Extended Bose–Hubbard model on the stacked kagome lattice at fixed chemical potential: moment bootstrap

Each site of the infinite stacked kagome lattice (kagome layers directly above one another) holds any number of bosons, n = b†b. A site has 4 in-plane bonds and 2 interlayer bonds.
H = −Σ_in-plane (b_i†b_j + h.c.) − 0.1 Σ_interlayer (b_i†b_j + h.c.) + 2 Σ_in-plane n_i n_j + 0.2 Σ_interlayer n_i n_j + 6 Σ n_i(n_i − 1) − 6 Σ n_i.
Bound e, the lowest energy per site over all particle numbers.

Bounds and proved ranges are rounded outwards (lower ends down, upper ends up). Gaps come from the rounded bounds.

For a first lower bound, dropping (b_i − b_j)†(b_i − b_j) ≥ 0 and n_i n_j ≥ 0 from every bond leaves 6n(n − 1) − 10.2n on each site. For n = 0, 1, 2, … this convex function starts 0, −10.2, −8.4, 5.4, so e ≥ −10.2.

Trial states give the upper bounds −3.655 from a mean-field product with ⟨n⟩ = 0.69 and |⟨b⟩| = 0.71; −3.809 from a product of clusters of 3 sites.

The bootstrap works with the moments of a large periodic lattice's ground state, which stays a ground state when averaged over the space group, complex conjugation and the global phase. Let 1 be a neighbour of site 0 across an in-plane bond and 2 be a neighbour across an interlayer bond, and average over the choices. Then
e = −6⟨n⟩ + 6⟨b†²b²⟩ − 4⟨b₀†b₁⟩ − 0.2⟨b₀†b₂⟩ + 4⟨n₀n₁⟩ + 0.2⟨n₀n₂⟩.
Minimizing this under constraints that the ground state obeys gives a lower bound. For any operators O, the matrix ⟨O†O′⟩ is positive (positivity), and ⟨[H, O]⟩ = 0 (stationarity). As no O can lower the energy, the matrix G(O, O′) = ½⟨O†[H, O′] + O′†[H, O]⟩ is positive too (stability). For example,
G(b, b) = 6⟨n⟩ − 12⟨b†²b²⟩ + 4⟨b₀†b₁⟩ + 0.2⟨b₀†b₂⟩ − 8⟨n₀n₁⟩ − 0.4⟨n₀n₂⟩
G(b†, b†) = −6 + 26.4⟨n⟩ + 12⟨b†²b²⟩ − 4⟨b₀†b₁⟩ − 0.2⟨b₀†b₂⟩ + 8⟨n₀n₁⟩ + 0.4⟨n₀n₂⟩
G(n, n) = 4⟨b₀†b₁⟩ + 0.2⟨b₀†b₂⟩
G(b², b²) = −24⟨b†³b³⟩ + 8⟨b₀†²b₀b₁⟩ + 0.4⟨b₀†²b₀b₂⟩ − 16⟨b₀†²b₁†b₀²b₁⟩ − 0.8⟨b₀†²b₂†b₀²b₂⟩
G(b†b², b†b²) = −6⟨b†²b²⟩ − 30⟨b†³b³⟩ − 12⟨b†⁴b⁴⟩ + 8⟨b₀†²b₀b₁⟩ + 0.4⟨b₀†²b₀b₂⟩ − 8⟨b₀†²b₁†b₀²b₁⟩ − 0.4⟨b₀†²b₂†b₀²b₂⟩ + 4⟨b₀†³b₀²b₁⟩ + 0.2⟨b₀†³b₀²b₂⟩ − 8⟨b₀†³b₁†b₀³b₁⟩ − 0.4⟨b₀†³b₂†b₀³b₂⟩
G(b†², b†²) = 177.6⟨n⟩ + 144⟨b†²b²⟩ + 24⟨b†³b³⟩ − 16⟨b₀†b₁⟩ − 0.8⟨b₀†b₂⟩ + 64⟨n₀n₁⟩ + 3.2⟨n₀n₂⟩ − 8⟨b₀†²b₀b₁⟩ − 0.4⟨b₀†²b₀b₂⟩ + 16⟨b₀†²b₁†b₀²b₁⟩ + 0.8⟨b₀†²b₂†b₀²b₂⟩
G(b, b†b²) = −6⟨b†²b²⟩ − 12⟨b†³b³⟩ + 4⟨b₀†²b₀b₁⟩ + 0.2⟨b₀†²b₀b₂⟩ − 8⟨b₀†²b₁†b₀²b₁⟩ − 0.4⟨b₀†²b₂†b₀²b₂⟩

The first rung is positivity for the operators 1, b₀², b₀³, and b, b† and n on site 0 and its 6 neighbours. Later rungs add stationarity and stability, which grow with the moments in use, and these groups of operators with their adjoints (not counting any that the first rung has):
hops (12 operators): b_i†b_j, n_j on bonds at site 0
far (36 operators): b within two steps
cubics (62 operators): b_i, n_i b_i, n_i b_j, b_i†b_j² on the hops' bonds
pairs (25 operators): b_i², b_i b_j there
quartics (37 operators): b_i†²b_i², b_i†²b_i b_j, n_i n_j there
integers: ⟨O†(n₀ − m)(n₀ − m − 1)O′⟩ is positive, for m = 0…3 and O of degree 2 or less
Each dual certificate is checked in interval arithmetic. Its residual is controlled by a priori bounds ⟨b†ᵏbᵏ⟩ ≤ 1.9, 1.6, 0.82, 0.63, … for k = 1, 2, …, which follow from G(bᵏ, bᵏ) ≥ 0.

Each row keeps the earlier constraints. Where there was a choice, the first column shows the gap that each candidate would leave, and the best was taken. Gaps to −3.809 are relative to the size of the best trial state's hopping energy, which is 2.18.
gap if added | added | moments | largest matrix | e ≥ | gap | seconds (other candidates excluded)
– | first rung | 15 | 8 | −6.007 | 101% | 0.03
– | stationarity and stability | 52 | 8 | −6.007 | 101% | 0.03
hops 38%, far 101%, cubics 32%, pairs 101%, quartics 101%, integers 99% | cubics | 145 | 38 | −4.496 | 32% | 0.1
hops 25%, far 30%, pairs 29%, quartics 28%, integers 31% | hops | 272 | 38 | −4.358 | 25% | 0.2
far 24%, pairs 24%, quartics 22%, integers 24% | quartics | 1518 | 57 | −4.282 | 22% | 6
far 19%, pairs 21%, integers 21% | far | 2508 | 57 | −4.223 | 19% | 26
pairs 18%, integers 17% | integers | 2508 | 57 | −4.185 | 17% | 29
– | pairs | 2510 | 57 | −4.181 | 17% | 24
The last rung has 121 stationarity equations. Its gap is 30% without stability, 22% without hops, 22% without quartics, 21% without cubics, 20% without far, 18% without integers and still 17% without pairs or without stationarity.

Some optimal moments of the first and last rungs follow. They are uncertified, and quantities at an optimum use their unrounded values. Extremizing a moment on the last rung, with the energy held below the best trial state's, proves a range for it. A dash marks a first-rung moment that isn't in e, or a range that wasn't calculated.
moment | first rung | last rung | proved range
⟨n⟩ | 0.97 | 0.71 | 0.56 to 0.84
⟨b†²b²⟩ | 0.00 | 0.11 | 0.03 to 0.19
⟨b₀†b₁⟩ | 0.97 | 0.57 | 0.36 to 0.64
⟨b₀†b₂⟩ | 0.969 | 0.387 | –
⟨n₀n₁⟩ | 0.923 | 0.419 | –
⟨b†³b³⟩ | – | 0.008 | –
At the last optimum, G(b, b†b²)² ≤ G(b, b) G(b†b², b†b²) reads 0.304² ≤ 1.78 × 0.405. The density is strictly between 0 and 1, which excludes a Mott insulator of integer filling. In all, −4.181 ≤ e ≤ −3.809. Fitted to the last rung's moments, the operator A ≈ b₀ + 0.74n₀b₀ − 0.4 Σ_in-plane b_j − 0.043 Σ_interlayer b_j + 0.14n₀ Σ_in-plane b_j + 0.008n₀ Σ_interlayer b_j + 0.1 Σ_in-plane n_j b_j − 0.067 Σ_interlayer n_j b_j has ⟨A†A⟩ = 0.0083 before rounding, against 0.71 for its first term alone, so its square is a nearly tight constraint.

With stationarity, stability, cubics, hops and quartics added, at other chemical potentials:
coefficient of Σ n | e ≥ | trial state's e | ⟨n⟩
0 | −1.01 | −0.72 | 0.21 to 0.48
−3 | −2.38 | −1.99 | 0.37 to 0.68
−9 | −6.67 | −6.12 | 0.69 to 1.02
−12 | −9.48 | −8.90 | 0.83 to 1.16